Certified correlations of a spin-½ Heisenberg strip with four sites and three triangles per cell

Each cell n ∈ ℤ has spins aₙ, bₙ, cₙ and dₙ of length ½ (ħ = 1), and

H = Σₙ [aₙ·bₙ + dₙ·aₙ₊₁ + aₙ·cₙ + cₙ·aₙ₊₁ + bₙ·cₙ + cₙ·dₙ + bₙ·dₙ].

Bound the mean of O = bₙ·dₙ, averaged over n, in every ground state, and then other correlations.

Bounds, including those on probabilities, are rounded outwards (lower ones down, upper ones up). Widths and probabilities come from the printed bounds.

The spectrum of O runs from −0.75 to 0.25. A matrix-product state of bond dimension χ = 48 has energy at most U = −1.8248 per cell. A ground state of H is a trial state for H + tΣₙO, so if that operator's energy is at least L(t), then t⟨O⟩ ≥ L(t) − U.

For t = −0.5, that operator is the sum of the translates of

K = a₂·b₂ + d₁·a₂ + a₂·c₂ + c₁·a₂ + 0.5 b₁·c₁ + 0.5 b₂·c₂ + c₁·d₁ + 0.5 b₁·d₁.

The sectors of K begin at −1.625 for total spin 0, −1.625 for 1, −0.911 for 2 and 1.625 for 3. So ⟨O⟩ ≤ (−1.625 + 1.8248)/(−0.5) ≤ −0.399.

Averaged over translations, any state's density matrix on the consecutive sites a₁, b₁, c₁, d₁, a₂, b₂, c₂, d₂, a₃, b₃, c₃ (written a₁…c₃) has equal marginals on its first and last seven spins. Minimizing the energy over all such matrices, at round values of t picked with hindsight from the optimization below, gives:

t | L(t) | ⟨O⟩
−1 | −1.501 | ≤ −0.323
−0.5 | −1.583 | ≤ −0.483
−0.2 | −1.7274 | ≤ −0.487
0.5 | −2.183 | ≥ −0.717
1 | −2.535 | ≥ −0.711
2 | −3.257 | ≥ −0.717

With t optimized for each side, and shown rounded, the interval closes as follows. Each row rests on separate certificates, which are not printed. At infinite t, H drops out, which leaves a bound on O alone, such as an end of its spectrum. Widths are fractions of the operator's spectral range.

best cluster tried of each length, by L(0) | L(0) | best t (lower, upper) | ⟨O⟩ | width | time
a₁…a₂ | −1.958 | 5.0, −0.835 | −0.744 to −0.331 | 41% | 0.3 s
b₁…c₂ | −1.938 | ∞, −0.442 | −0.75 to −0.419 | 33% | 0.06 s
a₁…c₂ | −1.898 | 3.9, −0.458 | −0.743 to −0.429 | 31% | 0.07 s
a₁…d₂ | −1.888 | 3.5, −0.465 | −0.742 to −0.462 | 28% | 0.1 s
c₁…c₃ | −1.855 | 1.05, −0.349 | −0.713 to −0.494 | 22% | 0.2 s
b₁…c₃ | −1.850 | 0.92, −0.33 | −0.710 to −0.506 | 20% | 0.6 s
a₁…c₃ | −1.850 | 0.91, −0.33 | −0.710 to −0.510 | 20% | 3 s

Without any U, a₁…c₃ allows −0.75 to 0.25; with U = −0.966 (χ = 1), −0.75 to 0.25; with U = −1.552 (χ = 2), −0.75 to −0.053; with U = −1.796 (χ = 4), −0.731 to −0.435.

The same method bounds other means. The last two columns, from the density matrix that gives L(0) and from the trial state, are uncertified.

operator | spectral range | proved on a₁…c₃ | width | at L(0) | trial state
aₙ·bₙ | 1 | −0.417 to 0.005 | 42% | −0.178 | −0.097
dₙ·aₙ₊₁ | 1 | −0.417 to 0.005 | 42% | −0.178 | −0.301
aₙ·cₙ | 1 | −0.592 to −0.090 | 50% | −0.376 | −0.177
cₙ·aₙ₊₁ | 1 | −0.592 to −0.090 | 50% | −0.376 | −0.511
bₙ·cₙ | 1 | −0.406 to 0.215 | 62% | −0.054 | −0.282
cₙ·dₙ | 1 | −0.406 to 0.215 | 62% | −0.054 | 0.147
bₙ·dₙ | 1 | −0.710 to −0.510 | 20% | −0.634 | −0.603
dₙ·bₙ₊₁ | 1 | −0.055 to 0.126 | 18% | 0.044 | 0.032
aₙ·dₙ | 1 | 0.019 to 0.234 | 22% | 0.145 | 0.099

These averages over n have consequences. The spins bₙ and dₙ are entangled for at least some n, as −0.51 < −0.25, the limit for separable states, and form a singlet with mean probability 76.0 to 96.0%. The signs of ⟨aₙ·bₙ⟩, ⟨dₙ·aₙ₊₁⟩, ⟨bₙ·cₙ⟩, ⟨cₙ·dₙ⟩ and ⟨dₙ·bₙ₊₁⟩ stay open.